Sum-rule bounds on the Van Vleck susceptibility of trans-FNNF

FNNF is a chain F–N–N–F with dihedral angle τ (0° is cis), with its middle bond along z, lying in the yz plane when planar. It has F–N = 1.37 Å, N–N = 1.22 Å, ∠FNN = 106° and τ = 180°. Ĥ is the Coulomb Hamiltonian of 8 electrons (24 more are frozen) in 8 orbitals: 6ag² 6bu² 2au² 7ag² of Hartree–Fock (RHF) in aug-cc-pVDZ, and the 4 virtual combinations spanning their coupled response to a magnetic field along z. Its rounded integrals define a finite-basis problem, not the continuum one. Energies are in Eh, with totals counted from E(RHF) = −307.628 Eh. The Fock levels are 6ag −0.699 (92% on F), 6bu −0.651 (62% on F), 2au −0.551 (65% on N), 7ag −0.550 (79% on N), v₁ 0.122 (96% on N), v₂ 0.813, v₃ 1.414 and v₄ 1.477. Percentages are uncertified weights of orbitals on sets of like atoms and, below, of vectors in excitations i → a of the RHF determinant (only the largest are listed).

ψ is the lowest of 468 ¹Ag states (in C₂h). An excited state n, at ω above it, has strength s = |⟨n|L_z|ψ⟩|², with the electrons' angular momentum taken about the centre of nuclear charge. Bound ξ_zz = ½Σs/ω in atomic units, from the sums m_k = Σsωᵏ, which are expectation values in ψ, and a sharp floor under ω. Bounds are rounded outwards. Widths are taken from the printed bounds; other table entries, intermediate steps and diagnostics use unrounded values.

L_z takes ψ into 432 excited ¹Bg states, as 39% 6ag → v₄, 28% 6bu → v₃ and 22% 2au → v₂. The lowest (97% 7ag → v₁) has ω ≥ Δ = 0.284. Both ψ and Δ come from an untimed diagonalization, and are then verified. The sums are m₀ = 21.7628, m₁ = 32.6660, m₂ = 53.6617 and m₃ = 91.4532. Putting every ω at Δ gives Unsöld's ξ_zz ≤ ½m₀/Δ = 10.881/0.284 ≈ 38.4. The mean is a₁ = m₁/m₀ = 1.5010, so by convexity ξ_zz ≥ 10.881/1.5010 ≈ 7.24. With the variance b₁² = m₂/m₀ − a₁² ≈ 0.2128, the worst case is a 2×2 matrix with elements a₁, b₁ and a* that has one level at Δ. That needs a* = 0.284 + 0.2128/(1.5010 − 0.284) ≈ 0.459, so ξ_zz ≤ 10.881/(1.5010 − 0.2128/0.4588) ≈ 10.50. From m₃ the true element is a₂ ≈ 0.8547, and 10.881/(1.5010 − 0.2128/0.8547) ≈ 8.69 is a lower bound again. In general the sums through m_2k fix k Lanczos steps, and ξ_zz = ½m₀/(a₁ − b₁²/(a₂ − b₂²/…)). As the derivatives of 1/ω alternate in sign, this is too low when cut off after a_k (Gauss), and too high when closed by the a* that puts a pole at Δ (Radau):
k | a_k | b_k | a* | ξ_zz ≥ | ≤ | width/middle
1 | 1.501 | 0.4613 | 0.4588 | 7.24 | 10.50 | 37%
2 | 0.8547 | 0.4784 | 0.8622 | 8.69 | 9.55 | 9.4%
3 | 1.058 | 0.5337 | 1.738 | 9.31 | 9.50 | 2.0%
4 | 2.285 | 0.9076 | 1.790 | 9.446 | 9.488 | 0.44%
5 | 3.019 | 1.179 | 1.414 | 9.467 | 9.481 | 0.15%
6 | 2.996 | 1.861 | 2.474 | 9.4724 | 9.4787 | 0.066%
7 | 3.241 | 1.516 | 3.284 | 9.4760 | 9.4783 | 0.024%

The 7 steps take 1 ms. At k = 2, Gauss puts the rounded strengths 4.64 at 0.615 and 17.13 at 1.741, and Radau 1.71 at 0.284, 5.91 at 1.131 and 14.14 at 1.803. The uncertified spectrum's main lines are 1.55 at 0.284 (97% 7ag → v₁), 4.53 at 1.075 (99% 2au → v₂) and 5.40 at 1.682 (53% 7ag → v₄). Radau's pole at Δ gives 32% of its bound, and the real level 29% of ξ_zz. The upper side has 7.9% of the unrounded slack.

For comparison, coupled Hartree–Fock with all electrons and all of aug-cc-pVDZ gives ξ_zz = 24.9 (uncertified).

Changing N–N from 1.22 Å, with new orbitals:
N–N | Δ | m₀ | a₁ | b₁ | ξ_zz at k = 1 | at k = 7
1.10 Å | 0.358 | 25.10 | 1.534 | 0.404 | [8.18, 10.41] | [9.96260, 9.96311]
1.30 Å | 0.244 | 19.92 | 1.490 | 0.499 | [6.68, 10.73] | [9.2416, 9.2469]
1.50 Å | 0.172 | 15.62 | 1.508 | 0.559 | [5.17, 10.58] | [8.414, 8.426]

So ξ_zz falls at each step from 1.10 Å to 1.50 Å.